Quantum Max Cut on a graph with 8 vertices and 13 edges

On 8 qubits, hᵢⱼ = (1 − SWAPᵢⱼ)/2 projects on a singlet. Bound the top eigenvalue λ of Σ hᵢⱼ over the 13 edges 1–2, 1–3, 2–3, 3–4, 3–5, 3–6, 3–7, 3–8, 4–5, 4–8, 5–6, 6–7, 7–8.

Bounds are rounded outwards (lower ones down, upper ones up). Percentages come from the printed bounds, and the share of λ that the matching achieves is rounded down.

Any state's score bounds λ from below. A maximum cut, {1,2,5,7,8} | {3,4,6}, misses 1–2, 3–4, 3–6, 7–8, and scores 9/2 as a product state. Singlets on the matching 1–2, 3–8, 4–5, 6–7 leave 1/4 on the other edges, and score 4 + 9/4 = 6.25.

From above, a star of d edges has Σh ≤ (d+1)/2, so the positive parts of 2⟨h⟩ − 1 form a fractional matching. Its dual, yᵢ + yⱼ ≥ 1 with y = 1/2 on every vertex, gives λ ≤ (13 + 4)/2 = 8.5.

Squares of Hermitian operators are nonnegative, and expand by h² = h and {hᵢⱼ, hᵢₖ} = (hᵢⱼ + hᵢₖ − hⱼₖ)/2. Images are under the 20 symmetries generated by (5 8)(6 7), (4 5 6 7 8) and (1 2).
  (7 − 4(h₃₄ + h₄₅ + h₄₈))² = 49 − 24(h₃₄ + h₄₅ + h₄₈) − 8(h₃₅ + h₃₈ + h₅₈), weight 3, 5 images
  (3 − 2(h₁₂ + h₁₃ + h₂₃))² = 9 − 6(h₁₂ + h₁₃ + h₂₃), weight 28
  (3 − 2(h₃₄ + h₃₅ + h₄₅))² = 9 − 6(h₃₄ + h₃₅ + h₄₅), weight 4, 5 images
The weighted sum is ≥ 0, with constant 5×3×49 + 28×9 + 5×4×9 = 1167. Dropping non-edges, each coefficient of −h should reach 168:
  1–2: 28×6 = 168
  1–3, 2–3: 28×6 = 168
  3–4, 3–5, 3–6, 3–7, 3–8: 3×24 + 2×3×8 + 2×4×6 = 168
  4–5, 4–8, 5–6, 6–7, 7–8: 2×3×24 + 4×6 = 168
So λ ≤ 1167/168 < 6.9465.

Diagonalization certifies 6.61803 ≤ λ ≤ 6.61804. Measured from the lower end, the stars are 28% off and these squares 5.0%. At level k of a hierarchy, a semidefinite program finds the best sum of squares of degree-k polynomials in Paulis or swaps:
  Pauli level 1 (6 moments): λ ≤ 7.9271, 20% off
  swap level 1 (27 moments): λ ≤ 6.6632, 0.68% off
  Pauli level 2 (27 moments): λ ≤ 6.6305, 0.19% off
  swap level 1 plus products of two edges (49 moments): λ ≤ 6.61804, <0.001% off

Uncertified ⟨h⟩ at swap level 1 (in brackets, one of several top eigenstates, symmetrized), for one edge of each symmetry class: 1.00 (1.00) on 1–2, 0.25 (0.25) on 1–3, 0.40 (0.40) on 3–4, 0.63 (0.62) on 4–5. Summed before rounding, the relaxation puts 3.163 on 4–5, 4–8, 5–6, 6–7, 7–8, whose top eigenvalue is ≈ 3.118. That constraint alone gives 6.6452, closing 40% of the gap.

Total spin 4 scores 0. For each lower total spin S, the top eigenvalue, and its bound from swap level 1 with ⟨hS²⟩ = S(S+1)⟨h⟩ imposed:
  S = 3, irrep [7,1], dimension 8 − 1 = 7: 4; bound 4.001
  S = 2, irrep [6,2], dimension 28 − 8 = 20: x/2 ≈ 5.309, where x² − 19x + 89 = 0; bound 5.363
  S = 1, irrep [5,3], dimension 56 − 28 = 28: x/2 ≈ 6.118, where x² − 20x + 95 = 0; bound 6.345
  S = 0, irrep [4,4], dimension 70 − 56 = 14: x/2 ≈ 6.618, where x² − 22x + 116 = 0; bound 6.664
Only S = 0 has a bound reaching λ.

By the printed squares alone, the matching achieves 6.25/6.9465 ≥ 89.9% of λ.